Sturmian bounds for He₂H₁₄¹⁷⁺ as a bicapped heptagonal antiprism

Nuclei 1–7 (charge 1) are at height z = 0.4, 0.92 from the z axis, at azimuths 0°, 360/7°, …, 2160/7°; nuclei 8–14 (charge 1) are at height z = −0.4, 0.92 from the z axis, at azimuths 180/7°, 540/7°, …, 2340/7°; nucleus 15 (charge 2) is at (0,0,0.88); nucleus 16 (charge 2) is at (0,0,−0.88). They are held fixed. An electron in ℝ³, at distances r₁, …, r₁₆ from them, has H = −½Δ − 1/r₁ − … − 1/r₁₄ − 2/r₁₅ − 2/r₁₆ in atomic units. We enclose its ground energy E.

Bounds are rounded outwards (lower ones down, upper ones up), and the ratios Mv/v up for E's lower bound and down for its upper one. Gaps and percentages of −E come from the printed bounds.

The point group D₇d makes the sites within {1–14} and {15,16} equivalent. The table gives the distances Rᵢⱼ, the potential of the other charges Zⱼ, and ⟨H⟩ (rounded up) in each nucleus's own 1s orbital. Distances, overlaps and matrices are shown rounded, but used unrounded.
site | to 1–14 | to 15,16 | Σ Zⱼ/Rᵢⱼ | 1s energy
1 | 0.798 (×2), 0.899 (×2), 1.40 (×2), 1.44 (×2), 1.79 (×2), 1.84 (×2), 2.01 | 1.04, 1.58 | 13.4 | −11.1
15 | 1.04 (×7), 1.58 (×7) | 1.76 | 12.3 | −13.9
Site 15 gives E ≤ −13.9, and merging all 18 units of charge gives E ≥ −162.

In the inner product of −½Δ + k²/2, k/rᵢ = Σₙ Pᵢₙ/n, where Pᵢₙ projects on the n² Sturmians of shell n about site i (hydrogen orbitals, all with exponent k). So H ≥ −k²/2 exactly when K = Σ ZᵢPᵢₙ/n is at most k (Birman–Schwinger). Past shell N, replacing 1/n by 1/(N+1) raises K and gives a lower bound on E, while replacing it by 0 gives an upper bound. As Σₙ Pᵢₙ = 1, either leaves a finite matrix.

For N = 1, K ≤ 9 + ½Σ ZᵢPᵢ₁, and that sum's nonzero eigenvalues are those of Mᵢⱼ = S(Rᵢⱼ)Zⱼ, with the overlap S(R) = (1+kR)e^(−kR). For a positive v, the top one lies between the least and greatest (Mv)ᵢ/vᵢ (Collatz–Wielandt). At k = 10.1, S(0.798) = 0.0029, S(0.899) = 0.0012 and the rest are under 0.0005. With v = 1 the greatest ratio is 2.003. So K ≤ 9 + 2.003/2 ≤ 10.1, and E ≥ −51.005.
For the upper bound, K ≥ Σ ZᵢPᵢ₁. At k = 3.05, S(0.798) = 0.301, S(0.899) = 0.241, S(1.04) = 0.176, S(1.40) = 0.074, S(1.44) = 0.067, S(1.58) = 0.047, S(1.76) = 0.030, S(1.79) = 0.027, S(1.84) = 0.024 and S(2.01) = 0.016. Here are M, with its columns summed over equivalent sites, and a v:
M | 1–14 | 15,16 | v | Mv/v
1 | 2.485 | 0.447 | 2 | 3.154
15 | 1.563 | 2.059 | 3 | 3.101
So K reaches 3.101 ≥ 3.05, and E ≤ −4.65125.

More shells, with k tuned, give these bounds in interval arithmetic. Only functions invariant under D₇d are needed, as the ground state is positive.
N | functions | tail 18/(N+1) | lower | upper | gap/(−E) | time
1 | 2 | 9 | −50.1 | −4.7 | 280% | 20 ms
2 | 7 | 6 | −27.0 | −8.1 | 117% | 10 ms
3 | 16 | 9/2 | −18.6 | −11.5 | 44% | 10 ms
4 | 30 | 18/5 | −16.6 | −14.1 | 15% | 20 ms
6 | 77 | 18/7 | −16.24 | −16.06 | 1.1% | 20 ms
8 | 157 | 2 | −16.205 | −16.161 | 0.27% | 40 ms
12 | 457 | 18/13 | −16.194 | −16.181 | 0.080% | 0.2 s
16 | 1000 | 18/17 | −16.1910 | −16.1861 | 0.030% | 1.3 s
20 | 1862 | 6/7 | −16.1902 | −16.1876 | 0.016% | 5.0 s
From N = 12 to 20 the gap falls like N^−3.2. The upper bound passes site 15's −13.9 by N = 4. An uncertified Ritz calculation in 534 Gaussians gives −16.1885.

A cut only misprices the weight beyond it. Here, uncertified, are the N = 20 trial state's weights ⟨Pᵢₙ⟩ in percent, the Gaussians' ⟨1/rᵢ⟩ = −∂E/∂Zᵢ, and the same derivative of the N = 2 lower bound.
site | n=1 | 2 | 3 | 4 | 5 | 6 | n>6 | ⟨1/rᵢ⟩ | at N=2
1 | 2.9 | 11.9 | 25.4 | 29.9 | 19.9 | 7.6 | 2.4 | 0.962 | 2.44
15 | 8.2 | 17.1 | 26.0 | 26.0 | 15.5 | 5.3 | 1.9 | 1.15 | 4.88
So ⟨−½Δ⟩ ≈ −16.19 + 14×0.962 + 4×1.15 ≈ 1.9. Cutting only some sites from 12 shells to 2 drops the lower bound from −16.20 to −23.61 for {1–14} (46% of −E) and −16.98 for {15,16} (4.8%).

Multiplying every length by t, at N = 12, with the nuclear repulsion U ≥ 118.7/t:
t | E | gap/(−E) | E + U at least
0.25 | [−49.9459, −49.9391] | 0.014% | 424
0.5 | [−29.2716, −29.2635] | 0.028% | 208
0.75 | [−20.8156, −20.8060] | 0.046% | 137
1 | [−16.194, −16.181] | 0.080% | 102
1.25 | [−13.276, −13.259] | 0.13% | 81.6
1.5 | [−11.269, −11.246] | 0.20% | 67.8
2 | [−8.710, −8.654] | 0.65% | 50.6
E rises with t (Lieb–Simon), so each row's lower bound holds out to the next, starting from −162 at t = 0. That keeps E + U above He⁺'s −2 for all t ≤ 2.